Pair creation of bosons on a graph of six sites and seven bonds

The a are boson annihilation operators. Enclose the lowest eigenvalue E₀ of
  (a) H = 12a₁†a₁ + 12a₂†a₂ + 12a₃†a₃ + 12a₄†a₄ + 12a₅†a₅ + 12a₆†a₆ + (a₁a₂ − 2a₁a₃ − 2a₂a₃ + a₃a₄ − 2a₃a₅ − 2a₃a₆ + a₅a₆ + h.c.)
  (b) H = 20a₁†a₁ + 20a₂†a₂ + 14a₃†a₃ + 20a₄†a₄ + 20a₅†a₅ + 20a₆†a₆ + (3a₁a₂ + 3a₁a₃ + 3a₂a₃ + 3a₃a₄ + 3a₃a₅ + 3a₃a₆ + 3a₅a₆ + h.c.)

Bounds are rounded outwards (lower ones down, upper ones up). Percentages come from the rounded numbers as printed.

(a) Write |A|² for A†A, and share each pair term between the squares of its two sites:
  |22a₁ + a₂† − 2a₃†|² = 5 + 484a₁†a₁ + a₂†a₂ + 4a₃†a₃ + (22a₁a₂ − 44a₁a₃ − 2a₃†a₂ + h.c.)
  |a₁† + 22a₂ − 2a₃†|² = 5 + a₁†a₁ + 484a₂†a₂ + 4a₃†a₃ + (22a₁a₂ − 2a₃†a₁ − 44a₂a₃ + h.c.)
  |−2a₁† − 2a₂† + 22a₃ + a₄† − 2a₅† − 2a₆†|² = 17 + 4a₁†a₁ + 4a₂†a₂ + 484a₃†a₃ + a₄†a₄ + 4a₅†a₅ + 4a₆†a₆ + (4a₂†a₁ − 44a₁a₃ − 2a₄†a₁ + 4a₅†a₁ + 4a₆†a₁ − 44a₂a₃ − 2a₄†a₂ + 4a₅†a₂ + 4a₆†a₂ + 22a₃a₄ − 44a₃a₅ − 44a₃a₆ − 2a₅†a₄ − 2a₆†a₄ + 4a₆†a₅ + h.c.)
  |a₃† + 22a₄|² = 1 + a₃†a₃ + 484a₄†a₄ + (22a₃a₄ + h.c.)
  |−2a₃† + 22a₅ + a₆†|² = 5 + 4a₃†a₃ + 484a₅†a₅ + a₆†a₆ − (44a₃a₅ + 2a₆†a₃ − 22a₅a₆ + h.c.)
  |−2a₃† + a₅† + 22a₆|² = 5 + 4a₃†a₃ + a₅†a₅ + 484a₆†a₆ − (2a₅†a₃ + 44a₃a₆ − 22a₅a₆ + h.c.)
Subtracting these from H with weights 1/44, 1/44, 1/44, 1/44, 1/44, 1/44 leaves R, where
  44R = −38 + 39a₁†a₁ + 39a₂†a₂ + 27a₃†a₃ + 43a₄†a₄ + 39a₅†a₅ + 39a₆†a₆ − (4a₂†a₁ − 2a₃†a₁ − 2a₄†a₁ + 4a₅†a₁ + 4a₆†a₁ − 2a₃†a₂ − 2a₄†a₂ + 4a₅†a₂ + 4a₆†a₂ − 2a₅†a₃ − 2a₆†a₃ − 2a₅†a₄ − 2a₆†a₄ + 4a₆†a₅ + h.c.).
Its quadratic part is diagonally dominant, hence nonnegative, so E₀ ≥ −19/22 ≥ −0.8637.

For an upper bound, take (15 − a₁†a₂† + a₁†a₃† + a₂†a₃† − a₃†a₄† + a₃†a₅† + a₃†a₆† − a₅†a₆†)|0⟩. With amplitudes v₀ and vᵢⱼ, pair couplings g and frequencies ω, the energy is 2v₀Σ gᵢⱼvᵢⱼ + Σ (ωᵢ + ωⱼ)vᵢⱼ² over the squared norm. So ⟨H⟩ = [30·(−11) + 24 + 24 + 24 + 24 + 24 + 24 + 24]/232 = −81/116 ≤ −0.6982.

Hence −0.8637 ≤ E₀ ≤ −0.6982, a gap of 24% of the trial energy's depth below the vacuum (at 0). Numerically (uncertified) E₀ ≈ −0.8167, so the upper bound has 72% of the slack.

(b) Take
  |38a₁ + 3a₂† + 4a₃†|² = 25 + 1444a₁†a₁ + 9a₂†a₂ + 16a₃†a₃ + (114a₁a₂ + 152a₁a₃ + 12a₃†a₂ + h.c.)
  |3a₁† + 38a₂ + 4a₃†|² = 25 + 9a₁†a₁ + 1444a₂†a₂ + 16a₃†a₃ + (114a₁a₂ + 12a₃†a₁ + 152a₂a₃ + h.c.)
  |a₁† + a₂† + 12a₃ + a₄† + a₅† + a₆†|² = 5 + a₁†a₁ + a₂†a₂ + 144a₃†a₃ + a₄†a₄ + a₅†a₅ + a₆†a₆ + (a₂†a₁ + 12a₁a₃ + a₄†a₁ + a₅†a₁ + a₆†a₁ + 12a₂a₃ + a₄†a₂ + a₅†a₂ + a₆†a₂ + 12a₃a₄ + 12a₃a₅ + 12a₃a₆ + a₅†a₄ + a₆†a₄ + a₆†a₅ + h.c.)
  |2a₃† + 19a₄|² = 4 + 4a₃†a₃ + 361a₄†a₄ + (38a₃a₄ + h.c.)
  |4a₃† + 38a₅ + 3a₆†|² = 25 + 16a₃†a₃ + 1444a₅†a₅ + 9a₆†a₆ + (152a₃a₅ + 12a₆†a₃ + 114a₅a₆ + h.c.)
  |4a₃† + 3a₅† + 38a₆|² = 25 + 16a₃†a₃ + 9a₅†a₅ + 1444a₆†a₆ + (12a₅†a₃ + 152a₃a₆ + 114a₅a₆ + h.c.)
Subtracting these from H with weights 1/76, 1/76, 1/12, 1/19, 1/76, 1/76 leaves R, where
  228R = −443 + 182a₁†a₁ + 182a₂†a₂ + 216a₃†a₃ + 209a₄†a₄ + 182a₅†a₅ + 182a₆†a₆ − (19a₂†a₁ + 36a₃†a₁ + 19a₄†a₁ + 19a₅†a₁ + 19a₆†a₁ + 36a₃†a₂ + 19a₄†a₂ + 19a₅†a₂ + 19a₆†a₂ + 36a₅†a₃ + 36a₆†a₃ + 19a₅†a₄ + 19a₆†a₄ + 19a₆†a₅ + h.c.).
Its quadratic part is diagonally dominant, hence nonnegative, so E₀ ≥ −443/228 ≥ −1.9430.

For an upper bound, take (12 − a₁†a₂† − a₁†a₃† − a₂†a₃† − a₃†a₄† − a₃†a₅† − a₃†a₆† − a₅†a₆†)|0⟩. So ⟨H⟩ = [24·(−21) + 40 + 34 + 34 + 34 + 34 + 34 + 40]/151 = −254/151 ≤ −1.6821.

Hence −1.9430 ≤ E₀ ≤ −1.6821, a gap of 16% of the trial energy's depth below the vacuum (at 0). Numerically E₀ ≈ −1.8478, so the upper bound has 64% of the slack.